Ground-state energy of soft matter in the plane with the harmonic contact repulsion max(0, 1 − r/2.5)²

Identical classical particles lie in the plane at mean density 1, with the pair energy v(r) = max(0, 1 − r/2.5)². They may coincide. Bound e₀, the infimum of the energy per particle e over all periodic configurations, with any cell and any number of particles in it.

Bounds are rounded outwards (lower ones down, upper ones up). Unless stated otherwise, gaps come from the printed bounds.

Poisson summation gives, for any smooth and rapidly falling radial h,
e = [ĥ(0) − h(0)]/2 + ½ Σ n (v − h)(r) + ½ Σ m ĥ(k),
where n is the mean number of partners at distance r, m ≥ 0 is the Bragg intensity at |k| > 0 (1 for each reciprocal vector of a lattice), and transforms use exp(−2πik·x). The first term is Cohn and Kumar's bound if h ≤ v and ĥ ≥ 0. Numerically v̂(0) = 3.27249, and v̂ stays above −10⁻⁵ up to k = 4.

The best trial crystal from a wider scan, and four of its rivals, with each pair on a site costing v(0) = 1. Both v and e use the unrounded r, and e covers all shells, with the tail bounded.
crystal | per site | first three r (n) on other sites | v(r) | e, at most
square | 1 | 1 (4), 1.414 (4), 2 (4) | 0.360, 0.189, 0.0400 | 1.22185
triangular | 1 | 1.075 (6), 1.861 (6), 2.149 (6) | 0.325, 0.0653, 0.0197 | 1.2303
kagome | 1 | 0.931 (4), 1.612 (4), 1.861 (6) | 0.394, 0.126, 0.0653 | 1.2374
honeycomb | 2 | 1.241 (6), 2.149 (12), 2.482 (6) | 0.254, 0.0197, 5.41×10⁻⁵ | 1.380
square | 2 | 1.414 (8), 2 (8), 2.828 (8) | 0.189, 0.0400, 0 | 1.415

A certificate of degree 3. With x = 0.5πr² and y = πk²/0.5, the transform takes x, x², x³ times e⁻ˣ to 1 − y, 2 − 4y + y², 6 − 18y + 9y² − y³ times 0.5^(−1) e⁻ʸ. So
h = (0.839 − 0.0226x + 0.448x² − 0.0475x³) e⁻ˣ has
ĥ = 0.5^(−1) (1.4274 − 0.9144y + 0.0205y² + 0.0475y³) e⁻ʸ.
Interval arithmetic proves h ≤ v and ĥ ≥ 0. It's nearly tight at r = 1.06 (v = 0.3318, h = 0.3310), r = 2.49 (v = 1.600×10⁻⁵, h = −4.518×10⁻⁵) and k = 0.62 (ĥ = 0.0014). With ĥ(0) = 2.8548 it gives e₀ ≥ 1.00.

Higher degrees, verified in the same way, with the best of five widths. Gaps are relative to the correlation energy, 0.4144, by which the upper bound undercuts the 1.6362 of uncorrelated particles. The shells (uncertified) are the first with a weight over 0.001 in the relaxed optimum, the cheapest n, m ≥ 0 that obey Poisson's formula to that degree. No configuration need have them.
degree | x/πr² | r (n) | k (m) | lower bound | gap | seconds (for that width)
3 | 0.5 | 1.055 (6.07), 2.493 (120) | 0.617 (0.34) | 1.013 | 50% | 0.04
7 | 0.5 | 1.007 (4.39), 1.558 (5.55), 2.331 (13.9) | 0.972 (3.36), 1.46 (9.96) | 1.2084 | 3.2% | 0.06
15 | 0.8 | 0.988 (3.99), 1.483 (4.77), 1.937 (2.97) | 0.946 (2.83), 1.323 (4.82) | 1.21655 | 1.3% | 0.08
27 | 1 | 0.988 (3.98), 1.473 (4.37), 1.641 (0.61) | 0.945 (2.82), 1.321 (4.8) | 1.21676 | 1.2% | 0.2
41 | 1.5 | 0.988 (3.97), 1.471 (4.34), 1.63 (0.51) | 0.945 (2.82), 1.321 (4.79) | 1.21677 | 1.2% | 0.3
So 1.21677 ≤ e₀ ≤ 1.22185.

The gap, from unrounded values, shell by shell in the best trial state:
shell | n or m | share of gap
r = 1 | 4 | 0.1%
r = 1.414 | 4 | 0.1%
r = 2 | 4 | 0.1%
k = 1 | 4 | 51.3%
k = 1.414 | 4 | 28.6%
k = 2 | 4 | 1.1%
Farther shells supply 18.7%.

The last h also proves e₀ ≥ 1.601298ρ − 0.384528 at every density ρ.